A two-dimensional negative trion: a lower bound from the local energy, built term by term

Particles 1, 2 and 3 move in the xy plane with masses 1, 1 and 2 and charges −1, −1 and 1, and their centre of mass is at rest. The distances of 1 and 2 from 3 are a and b, and from each other u. Throughout, ∇² stands for Σ∇ᵢ²/mᵢ and ∇f·∇g for Σ∇ᵢf·∇ᵢg/mᵢ, summed over the moving particles. E is the ground-state energy. In units with ħ = 1, in which the Coulomb energy of unit charges at unit distance is 1,
  H = −∇²/2 + V, with V = −1/a − 1/b + 1/u.
A large variational calculation gives E ≈ −1.48618 (computed), and the continuum starts at −4/3. The task is to prove a lower bound without a basis set.

Use Hylleraas's coordinates s = a + b, t = a − b and u. Let p = ab, and let c = (a² + b² − u²)/(2ab) be the cosine of the angle at 3. So V = 1/u − s/p, and the configurations are |t| ≤ u ≤ s. The lowest state is unique and has no nodes, so it is a function of s, t and u that is even in t. With Δ = ∇²,
  |∇s|² = 3 + c, |∇t|² = 3 − c, |∇u|² = 2, ∇s·∇t = 0, ∇s·∇u = s(1 − c)/u, ∇t·∇u = t(1 + c)/u, Δs = 3s/(2p), Δt = −3t/(2p), Δu = 2/u.

The local energy of φ = exp(−S) is
  W = Hφ/φ = V + ΔS/2 − |∇S|²/2.
For any state ψ of this form, integration by parts gives ⟨ψ|H − W|ψ⟩ = ∫|∇ψ − ψ∇φ/φ|²/2 ≥ 0, so E ≥ inf W (Barta's inequality). Here S must be finite inside the region. It may have cusps, but no kink across a surface, which would add a delta function to W. W is concave in the coefficients of S, so optimizing them is a convex problem with one constraint for each configuration, and only a few constraints are active. Adding a multiple of f to S changes W at the rate Δf/2 − ∇S·∇f. It can raise the best bound by at most its coefficient times the sum of these rates, weighted by the active constraints' Lagrange multipliers. Limits are for ε → 0⁺. Where W diverges, the constraint is that its leading coefficient is not negative, and the rates are those of that coefficient. The rates use the printed coefficients. Multipliers and optimized values are only computed. The multipliers add up to 1, apart from those where W diverges, and negligible ones are left out. “Proved” means that W ≥ the bound, with its denominators cleared, was verified rigorously for all configurations by Bernstein subdivision. Proved bounds are rounded down, and the gaps and their percentages come from the bounds and E as printed.

Start with S = αs + βu, for which
  W = (β + 1)/u − 3α²/2 − β² − αβs(1 − c)/u + (3α − 4)s/(4p) − α²c/2.
With β = 0 and α = 1.34, E ≥ −3.6 is proved, which leaves a gap of 2.1 to the computed E.
At the optimum, the active constraints are:
  (1) s = 2/ε, t = 1/ε, u = 1/ε (both far away, in line on the same side of 3): W → −2α² − β², multiplier 1
  (2) s = 2 + ε, t = 2, u = 2 (particle 2 at 3, in line on the same side of 3): εW → 3α/2 − 2, multiplier 3.6

Each new term comes from a scan of simple ones, with constants sized from the variational wave function. Every candidate in turn is added, with all the coefficients roughly optimized, and one is picked by how much of the gap it closes, with a penalty for a long Δf. The other candidates shown are sampled afterwards, favouring those that gain, but leaving out any that beat it or nearly tie. Pairs of the candidates shown are tried too, though some may be skipped. A pair is kept only if it looks clearly better than those tried that include the term picked and have no tiny coefficient. The search also tries dropping a term that it added earlier, or changing any constant in it. These tries are reported only when they are adopted.

Round 1. About 80 candidates are tried for a term γf, including these:
  f = t²/(2 + u²), Δf = 2(3 − c)/(2 + u²) − 3t²/(p(2 + u²)) − 8t²(2 + c)/(2 + u²)² + 16t²u²/(2 + u²)³.
  f = ln(5 + a) + ln(5 + b), Δf = 3/(2a(5 + a)) − 3/(2(5 + a)²) + 3/(2b(5 + b)) − 3/(2(5 + b)²).
  f = t²u/s², Δf = 2t²(1 + 4c)/(s²u) + 2u(3 − c)/s² + 6t²u(3 + c)/s⁴ − 6t²u/(s²p).
  f = t²/(5 + u²), Δf = 2(3 − c)/(5 + u²) − 3t²/(p(5 + u²)) − 8t²(2 + c)/(5 + u²)² + 16t²u²/(5 + u²)³.
  f = a²/(5 + a) + b²/(5 + b), Δf = 6/(5 + a) − 15a/(2(5 + a)²) + 3a²/(5 + a)³ + 6/(5 + b) − 15b/(2(5 + b)²) + 3b²/(5 + b)³.
With all the coefficients optimized again:
  f | rates at (1), (2) | weighted sum | best γ | bound
  t²/(2 + u²) | 0, −1 | −3.6 | no gain (meaning under about 1% of what is left to gain)
  ln(5 + a) + ln(5 + b) | 0, 0.3 | 1.1 | 8.9 | −2.32
  t²u/s² | 1.3, −6 | −20 | −0.068 | −3.10
  t²/(5 + u²) | 0, −0.67 | −2.4 | no gain
  a²/(5 + a) + b²/(5 + b) | −5.4, 0 | −5.4 | −1.6 | −2.25
Keep a²/(5 + a) + b²/(5 + b), so that S = αs + βu + γ(a²/(5 + a) + b²/(5 + b)).
With γ = −1.6, β = 0.2 and α = 1.5, E ≥ −2.29 is proved, which leaves a gap of 0.80.
At the optimum, the active constraint is:
  (1) s = 1.66, t = 1.21, u = 1.33 (58° apart as seen from 3): multiplier 1

Round 2. About 80 candidates are tried for a term δf, including these:
  f = ln(2 + s − u), Δf = −2/(u(2 + s − u)) + 3s/(2p(2 + s − u)) − (5 + c)/(2 + s − u)² + 2s(1 − c)/(u(2 + s − u)²).
  f = t²/(s + u), Δf = 2(3 − c)/(s + u) − 3t²/(p(s + u)) − 2t²(3 + 2c)/(u(s + u)²) − 3st²/(2p(s + u)²) + 4st²(1 − c)/(u(s + u)³) + 2t²(5 + c)/(s + u)³.
  f = u/(1 + s)², Δf = 2/(u(1 + s)²) + 4s(c − 1)/(u(1 + s)³) − 3su/(p(1 + s)³) + 6u(3 + c)/(1 + s)⁴.
  f = su, Δf = 2s(2 − c)/u + 3su/(2p). It makes ε²W → −δ² at s = 1/ε + 2, t = 0, u = 2, so δ = 0.
  f = ln(3 + s), Δf = 3s/(2p(3 + s)) − (3 + c)/(3 + s)².
  f = t²/(2 + s + u), Δf = 2(3 − c)/(2 + s + u) − 3t²/(p(2 + s + u)) − 2t²(3 + 2c)/(u(2 + s + u)²) − 3st²/(2p(2 + s + u)²) + 4st²(1 − c)/(u(2 + s + u)³) + 2t²(5 + c)/(2 + s + u)³.
With all the coefficients optimized again:
  f | rate at (1) | best δ | bound
  ln(2 + s − u) | −0.50 | −0.76 | −2.05
  t²/(s + u) | −1.2 | −0.24 | −1.97
  u/(1 + s)² | 0.25 | 0.64 | −2.12
  ln(3 + s) | −0.12 | −1.4 | −2.16
  t²/(2 + s + u) | −0.75 | −0.28 | −2.10
Keep t²/(s + u), so that S = αs + βu + γ(a²/(5 + a) + b²/(5 + b)) + δt²/(s + u).
With δ = −0.24, γ = −0.5, β = 0.1 and α = 1.13, E ≥ −2 is proved, which leaves a gap of 0.51.
At the optimum, the active constraints are:
  (1) s = 2.06, t = 1.48, u = 1.67 (65° apart as seen from 3): multiplier 0.93
  (2) s = 0.3, t = 0, u = 0.3 (in line on opposite sides of 3): multiplier 0.07
Constraint (2) lies on s = u, t = 0, where
  W = (3α + β + 2δ − 3)/u + 6γ/(5 + 0.5u) − 15γu/(4(5 + 0.5u)²) + 3γu²/(4(5 + 0.5u)³) − (α + β + γu/(5 + 0.5u) − 0.25γu²/(5 + 0.5u)²)².

Round 3. About 80 candidates are tried for a term ηf, including these:
  f = t², Δf = 6 − 3t²/p − 2c. It makes ε²W → −4η² at s = 2/ε, t = 1/ε, u = 1/ε, so η = 0.
  f = t²u/s².
  f = ln(1 + a) + ln(1 + b), Δf = 3/(2a(1 + a)) − 3/(2(1 + a)²) + 3/(2b(1 + b)) − 3/(2(1 + b)²).
  f = t⁴/s³, Δf = 12t²(3 − c)/s³ + 12t⁴(3 + c)/s⁵ − 21t⁴/(2s³p).
  f = t²u/(1 + s)², Δf = 2t²(3 + 2c)/(u(1 + s)²) + 2u(3 − c)/(1 + s)² − 3t²u/(p(1 + s)²) + 4st²(c − 1)/(u(1 + s)³) − 3st²u/(p(1 + s)³) + 6t²u(3 + c)/(1 + s)⁴.
  f = u², Δf = 8. It makes ε²W → −4η² at s = 1/ε, t = 0, u = 1/ε, so η = 0.
With all the coefficients optimized again:
  f | rates at (1), (2) | weighted sum | best η | bound
  t²u/s² | 2.2, 13 | 3.0 | 0.066 | −1.85
  ln(1 + a) + ln(1 + b) | −0.55, 5.5 | −0.13 | −0.81 | −1.94
  t⁴/s³ | 4.6, 0 | 4.3 | 0.023 | −1.90
  t²u/(1 + s)² | 0.46, 0.71 | 0.48 | 0.039 | −1.96
Keep t²u/s², so that S = αs + βu + γ(a²/(5 + a) + b²/(5 + b)) + δt²/(s + u) + ηt²u/s².
With η = 0.06, δ = −0.34, γ = −0.5, β = 0.007 and α = 1.17, E ≥ −1.86 is proved, which leaves a gap of 0.37.
At the optimum, the active constraints are:
  (1) s = 2.02, t = 1.08, u = 1.39 (62° apart as seen from 3): multiplier 0.86
  (2) s = 0.64, t = 0.49, u = 0.64 (in line on opposite sides of 3): multiplier 0.14

Round 4. About 80 candidates are tried for a term ζf, including these:
  f = u³/s², Δf = 6u(1 + 2c)/s² + 6u³(3 + c)/s⁴ − 3u³/(s²p).
  f = ln(3 + s²), Δf = 2(3 + c)/(3 + s²) + 3s²/(p(3 + s²)) − 4s²(3 + c)/(3 + s²)².
  f = t²u/(1 + s)².
  f = u²/(s + u), Δf = 2(4s³ − s²u − su² − 3t²u − 2u³)/((s + u)²(s² − t²)).
  f = ln(20 + u²), Δf = 8/(20 + u²) − 8u²/(20 + u²)².
  f = u²/(3 + s²), Δf = 8/(3 + s²) + 8s²(c − 1)/(3 + s²)² − 2u²(3 + c)/(3 + s²)² − 3s²u²/(p(3 + s²)²) + 8s²u²(3 + c)/(3 + s²)³.
With all the coefficients optimized again:
  f | rates at (1), (2) | weighted sum | best ζ | bound
  u³/s² | 3.78, −20.3 | 0.41 | no gain
  ln(3 + s²) | −0.97, 3.8 | −0.30 | −0.061 | −1.84
  t²u/(1 + s)² | 0.80, −1.7 | 0.45 | no gain
  u²/(s + u) | 0.58, −2.8 | 0.11 | 0.42 | −1.83
  ln(20 + u²) | 0.085, 0.043 | 0.079 | 0.85 | −1.81
  u²/(3 + s²) | 0.56, −0.44 | 0.42 | 0.12 | −1.83
Keep ln(20 + u²), so that S = αs + βu + γ(a²/(5 + a) + b²/(5 + b)) + δt²/(s + u) + ηt²u/s² + ζ ln(20 + u²).
With ζ = 0.8, η = 0.06, δ = −0.33, γ = −0.6, β = −0.12 and α = 1.19, E ≥ −1.82 is proved, which leaves a gap of 0.33.
At the optimum, the active constraints are:
  (1) s = 1.92, t = 1.05, u = 1.31 (58° apart as seen from 3): multiplier 0.77
  (2) s = 4.3, t = 4, u = 4.3 (in line on opposite sides of 3): multiplier 0.21
  (3) s = 1/ε + 0.36, t = 1/ε, u = 1/ε (particle 1 far away, in line on the same side of 3): multiplier 0.02
  (4) s = ε, t = 0, u = ε (both at 3, in line on opposite sides of 3): εW → 3α + β + 2δ + 4η − 3, multiplier 0.14
Constraint (3) lies on s = 1/ε + ℓ, t = 1/ε, u = 1/ε for some ℓ, where
  W → (12α − 15δ − 48η − 16)/(8ℓ) + 3γ/(5 + 0.5ℓ) − 15γℓ/(8(5 + 0.5ℓ)²) + 3γℓ²/(8(5 + 0.5ℓ)³) − 2(α + γ/2 − δ/4 − 2η + γℓ/(2(5 + 0.5ℓ)) − γℓ²/(8(5 + 0.5ℓ)²))² − (β + γ/2 + 3δ/4 + 3η − γℓ/(2(5 + 0.5ℓ)) + γℓ²/(8(5 + 0.5ℓ)²))².

Round 5. About 80 candidates are tried for a term κf, including these:
  f = ln(0.5 + u), Δf = 4/(u(1 + 2u)²).
  f = t²/(30 + s²), Δf = 2(3 − c)/(30 + s²) − 3t²/(p(30 + s²)) − 2t²(3 + c)/(30 + s²)² − 3s²t²/(p(30 + s²)²) + 8s²t²(3 + c)/(30 + s²)³.
  f = st²/(30 + s² + t²), Δf = 2s(3 − c)/(30 + s² + t²) − 3st²/(2p(30 + s² + t²)) + 4st²(c − 12)/(30 + s² + t²)² − 3s³t²/(p(30 + s² + t²)²) + 3st⁴/(p(30 + s² + t²)²) + 8s³t²(3 + c)/(30 + s² + t²)³ + 8st⁴(3 − c)/(30 + s² + t²)³.
  f = t²/(10 + s²), Δf = 2(3 − c)/(10 + s²) − 3t²/(p(10 + s²)) − 2t²(3 + c)/(10 + s²)² − 3s²t²/(p(10 + s²)²) + 8s²t²(3 + c)/(10 + s²)³.
  f = u²/(s + u).
  f = st²/(10 + s² + t²), Δf = 2s(3 − c)/(10 + s² + t²) − 3st²/(2p(10 + s² + t²)) + 4st²(c − 12)/(10 + s² + t²)² − 3s³t²/(p(10 + s² + t²)²) + 3st⁴/(p(10 + s² + t²)²) + 8s³t²(3 + c)/(10 + s² + t²)³ + 8st⁴(3 − c)/(10 + s² + t²)³.
With all the coefficients optimized again:
  f | rates at (1), (2), (3), (4) | weighted sum | best κ | bound
  ln(0.5 + u) | −0.15, −0.46, 0, 2 | 0.068 | no gain
  t²/(30 + s²) | 0.037, −0.62, 0, 0 | −0.10 | −0.16 | −1.800
  st²/(30 + s² + t²) | −0.0088, −1.1, −1.6, 0 | −0.27 | −0.37 | −1.763
  t²/(10 + s²) | 0.12, −1.2, 0, 0 | −0.16 | −0.057 | −1.802
  u²/(s + u) | 0.71, −2.2, 0.49, 0 | 0.095 | 0.37 | −1.780
  st²/(10 + s² + t²) | −0.077, −1.6, −1.6, 0 | −0.43 | −0.26 | −1.757
Keep st²/(10 + s² + t²), so that S = αs + βu + γ(a²/(5 + a) + b²/(5 + b)) + δt²/(s + u) + ηt²u/s² + ζ ln(20 + u²) + κst²/(10 + s² + t²).
With κ = −0.3, ζ = 1.4, η = 0.03, δ = −0.22, γ = −0.66, β = −0.15 and α = 1.18, E ≥ −1.77 is proved, which leaves a gap of 0.28.
At the optimum, the active constraints are:
  (1) s = 1.61, t = 0.78, u = 1.15 (74° apart as seen from 3): multiplier 0.73
  (2) s = 1/ε + 0.82, t = 1/ε, u = 1/ε (particle 1 far away, in line on the same side of 3): multiplier 0.14
  (3) s = 4.81, t = 4.08, u = 4.81 (in line on opposite sides of 3): multiplier 0.13
  (4) s = 1.17ε, t = ε, u = 1.17ε (both at 3, in line on opposite sides of 3): the coefficient of 1/ε in W, multiplier 0.092

Round 6. About 8 candidates are tried for a term νf, including these:
  f = u². It makes ε²W → −4ν² at s = 1/ε, t = 0, u = 1/ε, so ν = 0.
  f = u²/(s + u).
  f = u²/s, Δf = 4(1 + c)/s + 2u²(3 + c)/s³ − 3u²/(2sp).
  f = ln(10 + s² + t²), Δf = 8(30 + s² + t² + u²)/(10 + s² + t²)².
With all the coefficients optimized again:
  f | rates at (1), (2), (3), (4) | weighted sum | best ν | bound
  u²/(s + u) | 0.43, 1.3, −1.5, −1.7 | 0.14 | 0.50 | −1.697
  u²/s | 1.8, 4.0, −4.0, −7.8 | 0.64 | 0.078 | −1.720
  ln(10 + s² + t²) | 0.043, 0, 0.040, 0 | 0.037 | no gain
Keep u²/(s + u), so that S = αs + βu + γ(a²/(5 + a) + b²/(5 + b)) + δt²/(s + u) + ηt²u/s² + ζ ln(20 + u²) + κst²/(10 + s² + t²) + νu²/(s + u).
With ν = 0.5, κ = −0.4, ζ = 1.1, η = 0.01, δ = −0.16, γ = −0.74, β = −0.477 and α = 1.3, E ≥ −1.71 is proved, which leaves a gap of 0.22.

In all, S = 1.3s − 0.477u − 0.74(a²/(5 + a) + b²/(5 + b)) − 0.16t²/(s + u) + 0.01t²u/s² + 1.1 ln(20 + u²) − 0.4st²/(10 + s² + t²) + 0.5u²/(s + u)
gives E ≥ −1.71. The gap is 11% of the first one, and 150% of the binding energy. Optimized, all the terms give −1.70, and leaving out one that was added earlier would give:
  without a²/(5 + a) + b²/(5 + b): −2.35
  without t²/(s + u): −1.75
  without t²u/s²: −1.70
  without ln(20 + u²): −1.79
  without st²/(10 + s² + t²): −1.78